Bounds on the charge gap of a 12-site piece of the triangular lattice in the Hubbard model

The sites, with one orbital each, lie on a triangular grid:

   1   2   3
 4       5   6
   7   8       9
    10  11  12

The 17 nearest-neighbour bonds are 1–2–3, 5–6, 7–8, 10–11–12, 1–4, 2–5, 3–5, 3–6, 4–7, 5–8, 6–9, 7–10, 8–10, 8–11 and 9–12. The Hamiltonian is H = −t Σ hᵢⱼ + U Σ nᵢ↑nᵢ↓, where hᵢⱼ = Σσ (c†ᵢσ cⱼσ + h.c.) hops along a bond. Here t = −1 and U = 4, so energies are in units of |t|.

E(N) is the lowest energy of this finite lattice model with N electrons and any spin. We bound Δ = E(13) + E(11) − 2E(12).

Bounds are rounded outwards (lower ones down, upper ones up). Differences and percentages come from the printed numbers.

The one-electron levels are −2.3315, −1.7045, −1.6180, −1.5208, −0.6180, −0.5798, −0.5089, 0.6180, 1.1169, 1.6180, 2.4321 and 3.0965, so 12 free electrons close a shell below a gap of 0.0709. Site by site, the frontier orbitals are (0.39, 0.16, −0.37, −0.39, −0.11, 0.16, −0.16, 0.11, 0.39, 0.37, −0.16, −0.39) at −0.5798 and (0.07, −0.11, −0.49, 0.07, 0.47, −0.11, −0.11, 0.47, 0.07, −0.49, −0.11, 0.07) at −0.5089.

energy | N = 11 | N = 12 | N = 13 | second difference
free electrons | −16.1654 | −16.7452 | −17.2541 | 0.0709
least interaction energy | 0 | 0 | 4 | 4
best determinant found (upper bounds) | −7.699 | −6.800 | −4.519 | 1.382
Lanczos vector (upper bounds) | −9.209 | −8.081 | −6.011 | 0.942

The Lanczos vectors have spins 1/2, 0 and 1/2. To prove Δ > 0, lower bounds on E(11) and E(13) must add up to more than 2×(−8.081) = −16.162. For each N we minimize ⟨H⟩ over moments for which ⟨A†B⟩ is a positive semidefinite matrix and ⟨A†(Σnᵢ − N)⟩ = 0, averaging over the four permutations of the sites that preserve H, and verify the dual solution in interval arithmetic. For N = 11 and 13 every multiplet has a member with total Sᶻ = ½, so that is fixed too. Rung 0 draws A and B from 1, cᵢσ, nᵢ, nᵢ↑nᵢ↓, cᵢ↑cᵢ↓ and the spins Sᵢ, and each later rung adds a family, all together with adjoints, spin-rotated images and i ↔ j.

rung | added | most moments | seconds | E(11) ≥ | E(12) ≥ | E(13) ≥ | Δ ≥ | Δ ≤
0 | – | 274 | 0.3 | −16.155 | −16.683 | −13.255 | −13.248 | 18.146
1 | nᵢ↓cᵢ↑ on the 12 sites | 390 | 0.4 | −11.174 | −9.961 | −7.527 | −2.539 | 4.702
2 | Sᶻᵢcⱼ↑ + S⁻ᵢcⱼ↓ on the 17 bonds | 1040 | 3.5 | −10.193 | −8.873 | −6.699 | −0.730 | 2.526
3 | Sᶻᵢcₖ↑ + S⁻ᵢcₖ↓ on the 20 pairs i, k two bonds apart | 2481 | 25 | −10.008 | −8.636 | −6.509 | −0.355 | 2.052
4 | c†ⱼ↓cᵢ↑cᵢ↓ on the 17 bonds | 4019 | 59 | −9.976 | −8.612 | −6.479 | −0.293 | 2.004

No rung decides the sign of Δ, which the trial states put at 0.942. The last brackets on the three energies are 0.767, 0.531 and 0.468 wide, which makes that on Δ 2.297 wide, or 244% of the trial states' |Δ|.

Rung 3 gives these bounds when it is told less about the sector.

rung 3 with | E(11) ≥ | E(12) ≥ | E(13) ≥ | Δ ≥ | Δ ≤
no condition on Sᶻ | −10.029 | −8.636 | −6.546 | −0.413 | 2.052
only ⟨Σnᵢ⟩ = N | −10.029 | −8.636 | −6.546 | −0.413 | 2.052

These are some of the last rung's uncertified moments, with the symmetry-averaged trial states' in brackets.

moment | N = 11 | N = 12 | N = 13
⟨n₁⟩ | 0.918 (0.933) | 0.986 (1.000) | 1.038 (1.039)
⟨n₂⟩ | 0.919 (0.907) | 1.007 (1.019) | 1.079 (1.084)
⟨n₃⟩ | 0.918 (0.926) | 1.011 (1.001) | 1.134 (1.134)
⟨n₅⟩ | 0.909 (0.894) | 1.002 (0.961) | 1.132 (1.121)
Σ⟨nᵢ↑nᵢ↓⟩ | 0.928 (1.077) | 1.338 (1.367) | 2.045 (2.166)

Around other electron numbers, rung 3 gives:

N | E(N) ≥ | E(N) ≤ | Δ ≥ | trial Δ | Δ ≤
8 | −11.334 | −10.996 | – | – | –
9 | −11.245 | −10.678 | −0.832 | 0.194 | 1.328
10 | −10.854 | −10.166 | −0.921 | 0.445 | 1.821
11 | −10.008 | −9.209 | −1.072 | 0.171 | 1.769
12 | −8.636 | −8.081 | −0.355 | 0.942 | 2.052
13 | −6.509 | −6.011 | −0.597 | 0.306 | 1.302
14 | −3.983 | −3.635 | −0.030 | 0.812 | 1.508
15 | −0.791 | −0.447 | −0.269 | 0.398 | 1.086
16 | 2.820 | 3.139 | – | – | –